Which of these steps are valid? Checking proposed lower bounds for the ⁴S° energy of Br³⁰⁺

In Br³⁰⁺, N = 5 electrons move around a fixed nucleus of charge Z = 35. In atomic units their nonrelativistic Hamiltonian is H = Σ h_i + Σ 1/r_ij, with h = −½∇² − Z/r and the second sum over the 10 pairs. We bound E, the lowest energy with total spin S = 3/2, orbital angular momentum L = 0 and odd parity, in the continuum and not just in a basis set. H conserves those and the z components of S and L, so we fix them all. States and levels of H always mean those of this sector. Working is shown rounded, but the final bounds have been verified in interval arithmetic from the exact integrals. Bounds on E are rounded outwards, and other bounds may be too. Some working uses unrounded values, so its last digits may not match, and a number printed as zero may only be small.

Shells and pairs
The levels of h are −Z²/2n², which is −612.5 for the K shell (1s) and −153.125 for the L shell (2s and 2p). Call everything orthogonal to them external, or X. There h ≥ −Z²/18 = −68.1. The lowest occupation of the shells is K²L³, with a one-electron energy of −(11/8)Z² = −1684.375. Its only ⁴S° term comes from the configuration 1s² 2p³. Call it Φ. Here are the hydrogenic pair states, with the mean number of pairs that Φ has in each.
pair | number | ⟨r₁₂⟩ | ⟨1/r₁₂⟩
1s² ¹S | 1 | 0.06250 | 21.88
1s2s ¹S | 0 | 0.1763 | 8.114
1s2s ³S | 0 | 0.1789 | 6.578
1s2p ¹P° | 3/2 | 0.1460 | 9.095
1s2p ³P° | 9/2 | 0.1538 | 7.900
2s² ¹S | 0 | 0.2419 | 5.264
2s2p ¹P° | 0 | 0.1922 | 6.699
2s2p ³P° | 0 | 0.2545 | 4.648
2p² ¹S | 0 | 0.1952 | 7.588
2p² ³P | 3 | 0.2062 | 5.742
2p² ¹D | 0 | 0.2018 | 6.480
The pairs 2s² ¹S and 2p² ¹S have the same symmetry. The element between them is 0.05393 for r₁₂.

The upper bound
Summed over the pairs, the repulsion is 21.88 + (3/2)·9.095 + (9/2)·7.900 + 3·5.742 = 88.3, so the hydrogenic state has the energy −1596.1. With Z − q in place of Z in its orbitals, it has −(11/8)(Z² − q²) + 2.523(Z − q). That is least at q = 0.917, and gives E ≤ −1597.2. Hydrogenic orbitals with the separate charges 34.6 for 1s and 32.7 for 2p give E ≤ −1598.2.

A valid lower bound to start from
Bazley's inequality says that 1/r₁₂ ≥ Π(Π r₁₂ Π)⁻¹Π for any projector Π on pair states. For each pair we may choose Π according to where the other electrons are, since that commutes with everything that acts on the pair. Take Π to project on the KK, KL or LL pair states, whichever makes the number of K electrons 2. The resulting Hamiltonian conserves the occupation of the shells. With two K electrons, each pair within the K and L shells keeps a repulsion of 1/⟨r₁₂⟩. The exception is 2s² ¹S with 2p² ¹S, whose 2 × 2 matrix has to be inverted. That gives them 4.406 and 5.459, with −1.217 between them. All other pairs keep nothing.

Φ keeps a repulsion of 16.00 + (3/2)·6.852 + (9/2)·6.504 + 3·4.848 = 70.1, which gives an energy of −1614.3. Each other occupation that occurs in the sector has a floor under its energy.
occupation | one-electron energy ≥ | lowest term | repulsion kept | floor
K²L²X | −1599.3 | 1s² 2s 2p ³P° | 44.3 | −1555.0
K²LX² | −1514.2 | 1s² 2s ²S | 27.2 | −1487.0
Of the remaining occupations that symmetry doesn't rule out, K²X³ has the lowest floor, −1413.2.
So −1614.3 ≤ E ≤ −1598.2. Here, as exercises, are some proposals for other steps that a proof might take. We set them knowing the answers, and any of them may be wrong on purpose. An operator inequality has to hold in every state, so one test function can refute it, but only an argument can confirm it.

Proposal 1
Let the pair state ψ = 1s2p ³P° keep more, at the price of an attraction in every other pair state: 1/r₁₂ ≥ 6.69|ψ⟩⟨ψ| − κ(1 − |ψ⟩⟨ψ|), with κ = 4.
Check: This gives up 7.900 − 6.69 = 1.21 in ψ. Test it on f = [1 + c(r₁₂ − ⟨r₁₂⟩)]ψ, which keeps the electrons further apart and has ⟨ψ|f⟩ = 1. With u = ⟨r₁₂⟩⟨1/r₁₂⟩ − 1 = 0.215, its repulsion is ⟨1/r₁₂⟩ − 2cu + c²u⟨r₁₂⟩, and its weight outside ψ is c² times the variance of r₁₂, which is 0.00420. At the worst c, 4.31, we find that ψ must give up at least 0.215²/(0.215·0.154 + 4·0.00420) = 0.925. The step passes that test, but a test is no proof. For a sufficient condition, the Schur complement shows that it is enough to give up 1/(1/Δ + κ/σ²), where Δ = ⟨1/r₁₂⟩ − 1/⟨r₁₂⟩ = 1.40 and σ² = 17.1 is the variance of 1/r₁₂. That comes to 1.05, so the step is valid.

Proposal 2
Use a mean field. Let σ be 2/3 of the spherically averaged density of Φ, and U its potential. Since Coulomb energies are positive, Σ 1/r_ij ≥ Σ U(r_i) − ½∫σU.
Check: The whole density has the classical energy J = 123. So in Φ the right side has the mean (2·2/3 − 4/9)J = 110, and the left side 88.3. So the step is false. The positive quantity includes each electron's energy with itself, which is infinite for a point. Onsager's repair spreads each electron over a sphere of radius a, averages U over it, and subtracts N/2a.

Proposal 3
Sharpen Bazley's inequality for the KL and LL pairs of Φ, by letting a pair that leaves its shells attract with strength κ = 10. Those pairs now lose Δ = 12.3 of their repulsion, and the parts of ψ/r₁₂ that leave their shells have a total squared norm of σ² = 182. The Schur complement cuts the loss to 1/(1/Δ + κ/σ²) = 7.35. Since −1555.0 − κ is still high enough, E ≥ −1609.4.
Check: The inequality for each pair is right. But a state pays κ once for every pair whose removal leaves the same shells as removing one of those pairs from K²L³. The lowest floor after paying is that of K²L²X, which has four such pairs, and falls to −1555.0 − 4·10 = −1595.0. That is still above the claim, so the result is valid, though its reason was incomplete.

Proposal 4
For the pair state ψ = 2p² ³P, use 1/r₁₂ ≥ w|ψ⟩⟨ψ| with w = (4/5)⟨1/r₁₂⟩.
Check: Here w = (4/5)·5.742 = 4.59. The sharpest test is the function f = r₁₂ψ, for which the left side is ⟨f|1/r₁₂|f⟩ = ⟨r₁₂⟩ = 0.206 and the right side is w⟨r₁₂⟩² = 0.195. So the step is valid, and follows from Bazley's inequality, which keeps 1/0.2062 = 4.85.

Proposal 5
Raise the floor under external p electrons. Count the p orbitals χ with radial part r² exp(−14r) along with the K and L shells. Then every p orbital orthogonal to all of these has ⟨h⟩ ≥ −38.3.
Check: Made orthogonal to 2p, χ has the weight 0.880 in 3p, at −68.1, and 0.053 in 4p, at −38.3. The combination of those two that is orthogonal to χ has ⟨h⟩ = −(0.053·68.1 + 0.880·38.3)/0.933 = −40.0. So the step is false. In the other direction, an orbital orthogonal to χ has a weight of at most 1 − 0.880 in 3p, and the rest is at −38.3 or above. So ⟨h⟩ ≥ −41.9 is valid.

Proposal 6
Let μ and σ² be the mean and variance of H in Φ. Some level lies within σ of μ, so E ≥ μ − σ.
Check: Here μ = −1596.1 and σ² = 750. The claim is E ≥ −1623.5. But the level within σ of μ needn't be the lowest, unless the second level is above μ + σ = −1568.7. What we have proved is that H is at least −1555.0 on the sector's states orthogonal to Φ, so by the min-max principle its second level is at least that. So the step is valid here. With that floor as β, Temple's inequality E ≥ μ − σ²/(β − μ) gives E ≥ −1614.4.

Proposal 7
Give both ψ = 1s2p ¹P° and the excited pair ψ′ = 1s3p ¹P° some repulsion, with 1/r₁₂ ≥ 6.02|ψ⟩⟨ψ| + 2.3|ψ′⟩⟨ψ′|.
Check: The mean distances are 0.1460 and 0.3595, whose inverses are 6.85 and 2.78, so each term would be valid alone. But the two states have the same symmetry, and r₁₂ has an element of size 0.0506 between them. The sum is valid exactly if the 2 × 2 matrix of r₁₂ is at most diag(1/6.02, 1/2.3). The diagonal margins are 0.0202 and 0.0753, and their geometric mean, 0.0390, has to be at least that element. So the step is false. The second coefficient would have to come down to 1/(0.3595 + 0.0506²/0.0202) = 2.06.